A wire network of seven cells at flux 2/5 per square

1 2 · 3
4 5 6 7

Equal digits mark the unit squares of one cell, and thin wires follow the cells' outlines. With f = 2/5 flux quanta per square, bound the lowest eigenvalue λ of (−i d/ds − a)², where a is the vector potential along a wire and junctions are Kirchhoff. In a superconductor, λ sets the Little–Parks shift of Tc.

Bounds are rounded outwards (lower ones down, upper ones up). Percentages come from the printed bounds.

From the picture's lower left corner, the junctions are at A(1, 2), B(0, 1), C(1, 1), D(2, 1), E(3, 1), F(4, 1), G(1, 0), H(2, 0), I(3, 0). A ring of length P whose flux is δ from an integer costs at least (2πδ/P)². Share out each wire's kinetic energy among rings:

cells enclosed | wires | P | flux | level | share | share×level ≥
1 | AB AC BC | 4 | 2/5 | π²/25 | 1/2 | 0.197
2 | AC AD CD | 4 | 2/5 | π²/25 | 1/2 | 0.197
3 | EF EF′ | 4 | 2/5 | π²/25 | 1/2 | 0.197
4 | BC BG CG | 4 | 2/5 | π²/25 | 1/2 | 0.197
5 | CD CG DH GH | 4 | 2/5 | π²/25 | 1/2 | 0.197
6 | DE DH EI HI | 4 | 2/5 | π²/25 | 1/2 | 0.197
7 | EF EI FI | 4 | 2/5 | π²/25 | 1/2 | 0.197
1, 2, 3, 4, 5, 6, 7 | AB AD BG DE EF′ FI GH HI | 14 | 14/5 | π²/1225 | 1/2 | 0.004

No wire's shares may exceed 1 in all, and each wire collects share×level from every ring through it. The phase θ is for later.

wire | cells beside it | ℓ | θ = 2πf∫x dy | share used | cost per probability
AB | 1 | 2 | 0 | 1 | 0.197 + 0.004 = 0.201
AC | 1, 2 | 1 | −4π/5 | 1 | 0.197 + 0.197 = 0.394
AD | 2 | 2 | −8π/5 | 1 | 0.197 + 0.004 = 0.201
BC | 1, 4 | 1 | 0 | 1 | 0.197 + 0.197 = 0.394
BG | 4 | 2 | 0 | 1 | 0.197 + 0.004 = 0.201
CD | 2, 5 | 1 | 0 | 1 | 0.197 + 0.197 = 0.394
CG | 4, 5 | 1 | −4π/5 | 1 | 0.197 + 0.197 = 0.394
DE | 6 | 1 | 0 | 1 | 0.197 + 0.004 = 0.201
DH | 5, 6 | 1 | −8π/5 | 1 | 0.197 + 0.197 = 0.394
EF | 3, 7 | 1 | 0 | 1 | 0.197 + 0.197 = 0.394
EF′ | 3 | 3 | −4π/5 | 1 | 0.197 + 0.004 = 0.201
EI | 6, 7 | 1 | −12π/5 | 1 | 0.197 + 0.197 = 0.394
FI | 7 | 2 | −16π/5 | 1 | 0.197 + 0.004 = 0.201
GH | 5 | 1 | 0 | 1 | 0.197 + 0.004 = 0.201
HI | 6 | 1 | 0 | 1 | 0.197 + 0.004 = 0.201

The cheapest wire bounds the whole, so λ ≥ 0.201, set by AB, AD, BG, DE, EF′, FI, GH and HI. From above, London's trial state has constant modulus. If its phase winds (1, 0, 0, 0, 1, 0, 1) times around the cells, its loop currents 2πj obey Kirchhoff's equations, with lengths as resistances and winding − flux as the source:

4j₁ − j₂ − j₄ = 1 − 2/5
−j₁ + 4j₂ − j₅ = −2/5
4j₃ − j₇ = −2/5
−j₁ + 4j₄ − j₅ = −2/5
−j₂ − j₄ + 4j₅ − j₆ = 1 − 2/5
−j₅ + 4j₆ − j₇ = −2/5
−j₃ − j₆ + 4j₇ = 1 − 2/5

Thus j ≈ (0.1317, −0.0366, −0.0692, −0.0366, 0.1220, −0.0387, 0.1230), and Σj×(right side) ≈ 0.2985. Times 4π², over the total length 21, this gives λ ≤ 0.5612. The windings (0, 1, 0, 1, 0, 0, 1) give the next-lowest value, 0.6007.

Solving on each wire gives an exact count. The levels below k² number Σ⌊kℓ/π⌋ plus the negative pivots of the Hermitian matrix with diagonal Σ cot kℓ and off-diagonals −Σexp(iθ)/sin kℓ.

Here every kℓ is below π, so only the pivots count.

k | pivots, A to I | count
0.6696 | 1.73, 1.13, 2.65, 2.91, 2.43, 0.645, 1.41, 1.52, 0.00043 | 0
0.6697 | 1.73, 1.13, 2.65, 2.91, 2.43, 0.644, 1.41, 1.52, −0.0026 | 1

The count gives 0.44836 ≤ λ ≤ 0.44850. The rings reach 45% of that upper bound, and London's exceeds it by 25%.

The three methods at this and other fields:

flux f | rings' bound, best shares | λ | London's bound | windings
1/12 | 0.0269 | 0.0470 to 0.0471 | 0.0476 | (0, 0, 0, 0, 0, 0, 0)
1/6 | 0.101 | 0.177 to 0.178 | 0.191 | (0, 0, 0, 0, 0, 0, 0)
1/4 | 0.206 | 0.317 to 0.318 | 0.407 | (0, 0, 0, 0, 1, 0, 0)
1/3 | 0.148 | 0.443 to 0.444 | 0.535 | (0, 0, 0, 0, 1, 0, 0)
2/5 | 0.201 | 0.44836 to 0.44850 | 0.562 | (1, 0, 0, 0, 1, 0, 1)
5/12 | 0.214 | 0.438 to 0.439 | 0.551 | (1, 0, 0, 0, 1, 0, 1)
1/2 | 0.333 | 0.421 to 0.422 | 0.557 | (0, 1, 1, 1, 0, 1, 0)